Flux 0 or π in the extended Hubbard model on the frustrated diamond chain

Spin-½ electrons move on an infinite one-dimensional lattice with sites A, B and C in each cell. Each cell's bonds, with the far end's cell offset in brackets, are of two types:
  α (sides): A–B, A–C, B–A(1), C–A(1)
  β (short diagonals): B–C
Coordination numbers are 4 for A, and 3 for B and C.

  H = Σ_bonds [−t T_ij + V n_i n_j] + Σ_sites U d_i,

with T_ij = Σ_σ (c†_iσ c_jσ + h.c.), n_i = n_i↑ + n_i↓ and d_i = n_i↑ n_i↓. Here t = 1, V = 1 and U = 3. In a second model t has the opposite sign on B–C, in every cell. Which has the lower ground-state energy per site e, at n = 1/3, 2/3, 1, 4/3 and 5/3 electrons per site?

Bounds are rounded outwards (lower ones down, upper ones up). Gaps come from the printed numbers.

Only the product of signs around a ring matters. The mean diagonal element of the k-th power of the matrix −t_ij sums closed walks of k steps. For k = 2 to 5 it is 10/3, −4, 22 and −140/3 in the first model, and 10/3, 4, 22 and 140/3 in the second, so rings of three sites tell them apart.

Lower bounds come from Anderson's argument. In a symmetry-averaged state equivalent terms have equal means, so one cell of H − μ Σ n_i has the same mean as any cluster operator h with the same total coefficient for each type of term. That mean is at least the lowest level of h over all particle numbers. The equivalent sites are B ~ C. In the second model the symmetries may change signs of c, so within a type a hopping on a reversed bond counts with a minus sign. The coefficients are optimized on the sites A0 B0 C0 A1, and then on A0 B0 C0 A1 B1 C1 A2 B2, in 5 s a point. Sites are named by position, so B1 is site B of cell 1. Upper bounds are from matrix-product states of bond dimension up to 56. The gap between the two is given relative to the energy that the upper bound gains over uncorrelated sites, filled at random so as to minimize just the on-site terms.

For the first model at n = 1, with sites numbered from 1 as listed, the coefficients on four sites, at μ = 5.06, round to
  h = −4(T_12 + T_13 + T_24 + T_34)/4 − T_23 + 3(d_1 + d_4)/2 + 6(d_2 + d_3)/2 + 4(n_1 n_2 + n_1 n_3 + n_2 n_4 + n_3 n_4)/4 + n_2 n_3 − 5.06(n_1 + n_4)/2 − 10.12(n_2 + n_3)/2.
With 0, 1, 2, … electrons the lowest levels are about 0.00, −6.96, −12.39, −13.644, −13.643, −12.81, −10.35, −6.32, −1.36. The proved minimum gives e ≥ [−13.6444 + 5.06 × 3]/3 ≥ 0.511. A separate certificate, not shown, has less rounded coefficients, and its own minimum over all particle numbers gives 0.512.

For the second, the coefficients on four sites, at μ = 3.43, round to
  h = −4(T_12 + T_13 + T_24 + T_34)/4 + T_23 + 3(d_1 + d_4)/2 + 6(d_2 + d_3)/2 + 4(n_1 n_2 + n_1 n_3 + n_2 n_4 + n_3 n_4)/4 + n_2 n_3 − 3.43(n_1 + n_4)/2 − 6.86(n_2 + n_3)/2.
The levels are about 0.00, −4.43, −7.53, −9.031, −9.030, −7.52, −5.34, 0.81, 8.42. The proved minimum gives e ≥ [−9.0313 + 3.43 × 3]/3 ≥ 0.419.

The table's other lower bounds, including all those on 8 sites, come from separate certificates that are not shown. Unless stated otherwise, what follows uses the better lower bound in each row.
n | model | lower bound, 4 sites | lower bound, 8 sites | upper bound | uncorrelated sites | gap
1/3 | first | −0.992 | −0.908 | −0.865 | 0.185 | 4.1%
1/3 | second | −0.639 | −0.566 | −0.527 | 0.185 | 5.5%
2/3 | first | −0.913 | −0.825 | −0.797 | 0.741 | 1.8%
2/3 | second | −0.463 | −0.344 | −0.301 | 0.741 | 4.1%
1 | first | 0.512 | 0.600 | 0.627 | 1.667 | 2.6%
1 | second | 0.419 | 0.576 | 0.625 | 1.667 | 4.7%
4/3 | first | 2.626 | 2.689 | 2.706 | 3.963 | 1.4%
4/3 | second | 2.160 | 2.293 | 2.357 | 3.963 | 4.0%
5/3 | first | 5.588 | 5.644 | 5.667 | 6.630 | 2.4%
5/3 | second | 5.364 | 5.437 | 5.475 | 6.630 | 3.3%

The second energy minus the first lies, at
  n = 1/3: between −0.566 + 0.865 = 0.299 and −0.527 + 0.908 = 0.381, so the first model is lower.
  n = 2/3: between −0.344 + 0.797 = 0.453 and −0.301 + 0.825 = 0.524, so the first model is lower.
  n = 1: between 0.576 − 0.627 = −0.051 and 0.625 − 0.600 = 0.025, so these bounds do not decide. The trial energies differ by −0.002.
  n = 4/3: between 2.293 − 2.706 = −0.413 and 2.357 − 2.689 = −0.332, so the second model is lower.
  n = 5/3: between 5.437 − 5.667 = −0.23 and 5.475 − 5.644 = −0.169, so the second model is lower.
The 4-site bounds already decide n = 1/3, 2/3, 4/3 and 5/3. By continuity the two energies cross between n = 2/3 and 4/3.